The Hartree–Fock weight in H₂GaNH₂, from energy moments

H₂GaNH₂ has the twofold axis z pointing from Ga to N, and its two ends twisted by τ from the planar (yz) form. It has Ga–H = 1.57 Å, Ga–N = 1.82 Å, N–H′ = 1.01 Å, ∠HGaN = 117°, ∠H′NGa = 124° and τ = 0°. Ĥ is the Coulomb Hamiltonian of 8 electrons (34 more are frozen) in 9 orbitals: 10a₁² 11a₁² 5b₂² 4b₁² of Hartree–Fock (RHF) in cc-pVDZ, and the lowest 5 of the 6 virtual combinations closest to the STO-3G space. Its rounded integrals define a finite-basis problem, not the continuum one. Energies are in mEh, with totals counted from E(RHF) = −1979.997 Eh. The Fock levels are 10a₁ −610 (42% on Ga), 11a₁ −474, 5b₂ −422 (60% on H), 4b₁ −387 (89% on N), 5b₁ 185 (90% on Ga), 12a₁ 330 (46% on Ga), 13a₁ 448 (61% on Ga), 6b₂ 534 (48% on Ga) and 14a₁ 655 (48% on H′). Percentages are uncertified weights of orbitals on sets of like atoms and, below, of vectors in excitations i → a of the RHF determinant (only the largest are listed).

ψ is the lowest of 1436 ¹A₁ states (in C₂v), with energy E₀. Bound w = |⟨Φ|ψ⟩|², for the RHF determinant Φ, from its Lanczos coefficients a_k (diagonal) and b_k, which encode its energy moments, and a sharp floor under the second level. Bounds are rounded outwards. Widths are taken from the printed bounds; other table entries, intermediate steps and diagnostics use unrounded values.

As exceptions, (V/D)², the share of the variance and the share of the slack come from the printed numbers.

The second ¹A₁ level (85% 4b₁ → 5b₁), rounded down, is β = 252. A verified Cholesky factorization of Ĥ − β plus a rank-one term proves that only ψ lies below it (this step needs the whole matrix, and is not timed below). So w is Φ's whole weight below 252. These are the heaviest excitations in ψ, each with the norm V and mean energy D of its part of ĤΦ, and the first-order weight (V/D)² (all uncertified):
excitation | coupling V | energy D | (V/D)² | weight in ψ
5b₂² → 12a₁² | 61 | 1021 | 0.0036 | 0.0043
11a₁ 5b₂ → 12a₁ 6b₂ | 67 | 1357 | 0.0024 | 0.0035
4b₁ → 5b₁ | 0 | – | 0 | 0.0035
4b₁² → 5b₁² | 48 | 993 | 0.0023 | 0.0029
11a₁ 4b₁ → 5b₁ 12a₁ | 44 | 989 | 0.0020 | 0.0021

Their V² make up 23% of the variance, b₁² = 235.04². With a₁ = 0, Cantelli's inequality gives w ≥ 252²/(252² + 235.04²) ≈ 0.534. Next, a₂ = 1340.94, so the Ritz values are 670.47 ∓ √(670.47² + 235.04²) = −40.00 and 1380.94. As E₀ is below the first, averaging (Ĥ − 1380.94)² in Φ gives w ≤ (235.04² + 1380.94²)/1420.94² ≈ 0.972 (Gauss). For the other side, the pivots of the Lanczos matrix minus β start from d₁ = −252, with d₂ = 1340.94 − 252 + 235.04²/252 = 1308.2. Closing the chain with a* = β + b₂²/d₂ = 252 + 485.75²/1308.2 = 432.4 makes β an eigenvalue, with the levels −59.9, 252 and 1581.3 (Gauss–Radau) and the lowest eigenvector (1, −0.2550, 0.2516). No spectrum with these moments has less weight below β (Chebyshev–Markov–Stieltjes), so w ≥ 1/(1 + 0.2550² + 0.2516²) ≈ 0.886.

Repeating this for 10 steps (8 ms to find a_k and b_k), the lowest levels also enclose E₀ (Lehmann, Ritz). The last column uses the uncertified w = 0.95778:
k | a_k | b_k | d_k | a* | E₀ ≥ | E₀ ≤ | w ≥ | w ≤ | width/(1 − w)
1 | 0 | 235 | −252 | 33 | −219.3 | 0 | 0.534 | 1 | 11
2 | 1341 | 486 | 1308 | 432 | −60.0 | −40.0 | 0.886 | 0.972 | 2.0
3 | 1996 | 892 | 1564 | 761 | −47.5 | −43.5 | 0.943 | 0.966 | 0.54
4 | 2200 | 1150 | 1439 | 1171 | −45.6 | −44.3 | 0.9543 | 0.9625 | 0.19
5 | 2419 | 1430 | 1248 | 1890 | −45.24 | −44.70 | 0.9566 | 0.9609 | 0.10
6 | 2909 | 1296 | 1019 | 1902 | −45.15 | −44.92 | 0.9573 | 0.9594 | 0.050
7 | 3186 | 1475 | 1284 | 1946 | −45.108 | −45.022 | 0.95763 | 0.95858 | 0.023
8 | 2840 | 1214 | 894 | 1900 | −45.098 | −45.068 | 0.95773 | 0.95811 | 0.0090
9 | 2792 | 1318 | 893 | 2197 | −45.096 | −45.085 | 0.95776 | 0.95791 | 0.0036
10 | 3045 | 1281 | 848 | 2187 | −45.0945 | −45.0914 | 0.957770 | 0.957817 | 0.0011

At k = 3, 64% of the slack is in the lower bound, whose spectrum puts 0.028 at 252. The true second level has 0.0065, and the heaviest excited levels have 0.0065 at 252 (85% 4b₁ → 5b₁), 0.0025 at 571 (59% 10a₁ → 12a₁) and 0.0062 at 1066 (13% 10a₁ 11a₁ → 5b₁²), uncertified. Lowering β to 103 or 14 would leave w ≥ 0.897 or 0.674. Knowing E₀ = −45.09 would give Eckart's w ≥ 252/297.09 ≈ 0.848, and Gordon's w ≤ 1/(1 + (45.09/235.04)²) ≈ 0.965, and then [0.948, 0.961] at k = 2, [0.9562, 0.9593] at k = 3 and [0.95741, 0.95835] at k = 4.

Varying Ga–N, with new orbitals each time:
Ga–N | b₁ | a₂ | b₂ | β | w ≥ (Cantelli) | w at k = 2 | w later | heaviest excitation
1.60 Å | 232 | 1437 | 508 | 320 | 0.656 | [0.918, 0.976] | [0.9628, 0.9677] at k = 4 | 0.50% 5b₂² → 12a₁²
1.82 Å | 235 | 1341 | 486 | 252 | 0.534 | [0.886, 0.972] | [0.9566, 0.9609] at k = 5 | 0.43% 5b₂² → 12a₁²
2.10 Å | 235 | 1216 | 460 | 180 | 0.369 | [0.826, 0.967] | [0.9451, 0.9499] at k = 6 | 0.63% 11a₁ 4b₁ → 5b₁ 12a₁

So w falls at each step from 1.60 Å to 2.10 Å.